Casimir inequalities for a spin-1 Heisenberg strip with three sites, two squares and one octagon per cell

Each cell n ∈ ℤ has spins aₙ, bₙ and cₙ of length 1 (ħ = 1), and

H = Σₙ [3 (aₙ·cₙ + cₙ·aₙ₊₂ + bₙ·cₙ₊₁ + cₙ·bₙ₊₁) + 4 aₙ·aₙ₊₁].

Bound the ground-state energy per cell, e, in exact rationals by adding angular momenta.

Bounds are rounded outwards (lower ones down, upper ones up), but a fraction's decimal after ≈ is rounded to the nearest. The gap and percentages come from the printed bounds, and the one after “at most” is rounded up.

Averaged over n, let x = ⟨aₙ·cₙ + cₙ·aₙ₊₂⟩/2, y = ⟨aₙ·aₙ₊₁⟩ and z = ⟨bₙ·cₙ₊₁ + cₙ·bₙ₊₁⟩/2, so that e = 6x + 4y + 6z. A block here is two groups of spins, with one coupling inside each and one between them. The pairs in a group of total length A add up to [A(A + 1) − Σs(s + 1)]/2, and groups of lengths A ≥ B have a scalar product in [−B(A + 1), AB]. A block's lowest level, averaged over its images under the lattice's symmetries, is a linear inequality on the means, and a linear program combines these.

Single bonds give x ≥ −2, y ≥ −2 and z ≥ −2, so e ≥ −12 − 8 − 12 = −32.

Blocks of three spins:
- c₁·(a₁ + a₃) ≥ −1×(2 + 1), so x ≥ −3/2 (the last optimum had −2).
- a₂·(a₁ + a₃) ≥ −1×(2 + 1), so y ≥ −3/2 (was −2).
- c₂·(b₁ + b₃) ≥ −1×(2 + 1), so z ≥ −3/2 (was −2).
Then e = 6x + 4y + 6z ≥ −9 − 6 − 9 = −24. An optimal point is x = −3/2, y = −3/2, z = −3/2.

Blocks of four spins:
- a₂·(a₁ + c₂ + a₃) ≥ −1×(3 + 1), so x + 2y ≥ −4 (was −9/2).
- c₁·(a₁ + b₂ + a₃) ≥ −1×(3 + 1), so 2x + z ≥ −4 (was −9/2).
- c₂·(b₁ + a₂ + b₃) ≥ −1×(3 + 1), so x + 2z ≥ −4 (was −9/2).
Then e = 2(x + 2y) + (2/3)(2x + z) + (8/3)(x + 2z) ≥ −8 − 8/3 − 32/3 = −64/3 ≈ −21.3333. An optimal point is x = −4/3, y = −4/3, z = −4/3.

Blocks of five spins:
- c₂·(b₁ + a₂ + b₃ + a₄) ≥ −1×(4 + 1), so x + z ≥ −5/2 (was −8/3).
Then e = 2(x + 2y) + 2(x + z) + 2(x + 2z) ≥ −8 − 5 − 8 = −21. An optimal point is x = −1, y = −3/2, z = −3/2. Such blocks of six gain nothing in x, y and z alone.

All two-group blocks of up to six among nine consecutive spins (ordered a₁, b₁, c₁, a₂, …), with 18 unknowns, stay at −21.

From above, take products of blocks in which two groups at full length are coupled to their least total spin. The projection theorem gives the moments, and a bond between blocks has their product. Periods of 1, 2 and 3 cells were searched.
- Single spins, repeated every two cells: point a₁, b₂, c₂ up and b₁, c₁, a₂ down. Then x = −1, y = −1 and z = −1, so e ≤ −16.
- Pairs: nothing lower was found.
- Up to five spins: nothing lower was found.

Numerically, weighted clusters of 8 spins certify e ≥ −20.976 (0.2 s for the best cluster tried), and a matrix-product state of bond dimension 32 certifies e ≤ −19.060 (2 s). The gap between the rational bounds −21 and −16 is 5.00, about 26% of |e| ≈ 19.060. By the numerical bounds, the rational lower bound's own error is at most 39% of that gap.

The matrix-product state has x = −1.0988, y = −1.2110 and z = −1.2706 (uncertified). Its excess over −21, which includes its own error, is the sum of each inequality's slack times its multiplier:

inequality | slack | multiplier | product
x + 2y ≥ −4 | 0.4792 | 2 | 0.9584
x + z ≥ −5/2 | 0.1306 | 2 | 0.2612
x + 2z ≥ −4 | 0.3600 | 2 | 0.7200

These products, from the rounded means, add up to 1.9396.